An exciton in an anisotropic sheet

The reduced masses along x and y are 1 and 5. In effective atomic units H = ½p_x² + 0.1p_y² − 1/r. Enclose E, the third level with odd parity under x → −x and even parity under y → −y, in the 2D continuum.

Bounds are rounded outwards (lower ones down, upper ones up), and each ε up to which W ≥ 0 is proved is rounded down. Gaps and percentages come from the printed numbers.

Lowering every inverse mass to 0.2 leaves a Coulomb level with n = 7/2, so E ≥ −1/(2·0.2·3.5²) ≥ −0.20409.

To prove E ≥ ε, show that H − ε has at most two negative eigenvalues. For a share t of the kinetic energy, write H − ε = [t(p² + λ²)/2 − 1/r] + W. The bracket is diagonal in the Sturmians, which are Coulomb functions with the common exponent λ and ⟨1/r⟩ = 1. Its entries are tλn − 1, with n = radial nodes + |m| + ½, so only the first few are negative. W is a sum of squares ‖Xψ‖². Projecting each Xψ on a few Sturmians can only lower it, and leaves a finite matrix (Bazley–Fox).

Take t = 0.2, λ = 0.97 and ε = −0.0941, so that W = 0.4p_x² + 0.00001. Drop the last term, which is positive. Let c₁ to c₉ be ψ's coefficients on (n, abs(m)) = (3/2, 1), (5/2, 1), (7/2, 1), (7/2, 3), (9/2, 1), (9/2, 3), (11/2, 1), (11/2, 3), (11/2, 5). The bracket is nonnegative on all others, and on these it gives
  −0.709c₁² − 0.515c₂² − 0.321c₃² − 0.321c₄² − 0.127c₅² − 0.127c₆² + 0.067c₇² + 0.067c₈² + 0.067c₉².
Projected on n ≤ 9/2, the term in p_x² adds
  0.4323(c₁ + (25√3/78)c₂ − (7√6/312)c₃ − 0.4966c₄ − (3√10/104)c₅ − (3√70/104)c₆ − (√15/78)c₇ − (√70/78)c₈)²
  + 0.5596(c₂ + (9√2/20)c₃ + (√30/100)c₄ − (3√30/100)c₅ − 0.4347c₆ − (√5/25)c₇ − (√210/75)c₈)²
  + 0.6548(c₃ + (√15/45)c₄ + (7√15/45)c₅ + (√105/135)c₆ − (2√10/45)c₇ − 0.3036c₈)²
  + 0.5281(c₄ + (3√7/49)c₆ − (2√7/49)c₈ − (6√35/49)c₉)²
  + 0.6790(c₅ + (√7/21)c₆ + (√6/3)c₇ + (2√7/21)c₈)²
  + 0.2771(c₆ + (1/2)c₈ + (√5/10)c₉)²
  + 0.1940(c₇)²
  + 0.1940(c₈)²
  + 0.1940(c₉)².
The sum has the diagonal −0.277, 0.178, 0.562, 0.320, 0.808, 0.309, 0.732, 0.466, 0.552. Eliminating c₉ down to c₁ gives the pivots 0.552, 0.456, 0.661, 0.227, 0.380, −0.022, 0.461, −0.483, 0.151. With only two negative pivots, E ≥ −0.0941.

Now every square is projected on n ≤ N + 1 and abs(m) ≤ max abs(m) + 1. The upper bound is Rayleigh–Ritz's on n ≤ N, with its own λ, and both are checked in interval arithmetic.
N | max abs(m) | functions | λ | t | lower | upper | gap/binding | seconds, given λ
7/2 | 3 | 4 | 0.95 | 0.19 | −0.095 | −0.064 | 0.40 | 0.08
11/2 | 5 | 9 | 0.8 | 0.19 | −0.0829 | −0.0747 | 0.10 | 0.04
15/2 | 7 | 16 | 0.8 | 0.19 | −0.07927 | −0.0772 | 0.026 | 0.04
21/2 | 10 | 30 | 1 | 0.15 | −0.078392 | −0.07818 | 0.0027 | 0.04
29/2 | 11 | 54 | 1.2 | 0.1 | −0.078310 | −0.078283 | 3.4e-4 | 0.05
41/2 | 13 | 98 | 1.5 | 0.069 | −0.0782974 | −0.0782947 | 3.4e-5 | 0.06
57/2 | 16 | 168 | 1.5 | 0.069 | −0.07829620 | −0.07829581 | 5.0e-6 | 0.09
81/2 | 20 | 310 | 2 | 0.039 | −0.078295959 | −0.078295937 | 2.8e-7 | 0.2
The binding energy obeys 0.078295937 ≤ −E ≤ 0.078295959, and relative gaps use its lower end. The earlier lower bounds fall short of the best upper one by 161% (heaviest mass) and 20% (the worked projection).

At N = 41/2 and ε = −0.0782974, W = 0.4655p_x² + 0.0655p_y² + 0.0006724. Without the term in p_x², the bound is −0.48; without p_y², the bound is −0.115.

Keeping only the lowest angular momenta, at N = 41/2 and the same λ, with t searched afresh:
max abs(m) | its weight in ψ at N = 81/2 (uncertified) | lower | upper
1 | 0.0692 | −0.138 | −0.051
3 | 0.7485 | −0.101 | −0.0683
5 | 0.1594 | −0.0802 | −0.0764
7 | 0.0204 | −0.07853 | −0.07801
9 | 0.0022 | −0.078325 | −0.078257

At N = 41/2 and λ = 1.5, a small t leaves more Sturmians with tλn < 1, and a large t makes W ≥ 0 fail sooner:
t | 1/(tλ) | W ≥ 0 is proved up to ε = | lower
0.007 | 95.2 | −0.00788 | none found
0.02 | 33.3 | −0.02250 | none found
0.04 | 16.7 | −0.04500 | −0.0782980
0.069 | 9.66 | −0.07763 | −0.0782974
0.13 | 5.13 | −0.14625 | −0.1463

The best Ritz function's moments (uncertified) are ⟨1/r⟩ ≈ 0.157, ⟨x²⟩ ≈ 49.1, ⟨y²⟩ ≈ 23.8, ⟨p_x²⟩ ≈ 0.106 and ⟨p_y²⟩ ≈ 0.252.

Other levels, bounded the same way:
sector | level | lower | upper | level − E ≥ | ≤
even in x, even in y | 1 | −4.2011 | −4.1981 | −4.1229 | −4.1198
even in x, odd in y | 1 | −0.683588 | −0.683586 | −0.605293 | −0.605290
odd in x, odd in y | 1 | −0.158548 | −0.158543 | −0.080253 | −0.080247
odd in x, even in y | 1 | −0.308602 | −0.308592 | −0.230307 | −0.230296

Varying the mass along y:
mass along y | binding at least | at most
1.5 | 0.049747 | 0.049749
3.5 | 0.069638 | 0.069645
5 | 0.078295 | 0.078296
7 | 0.087424 | 0.087429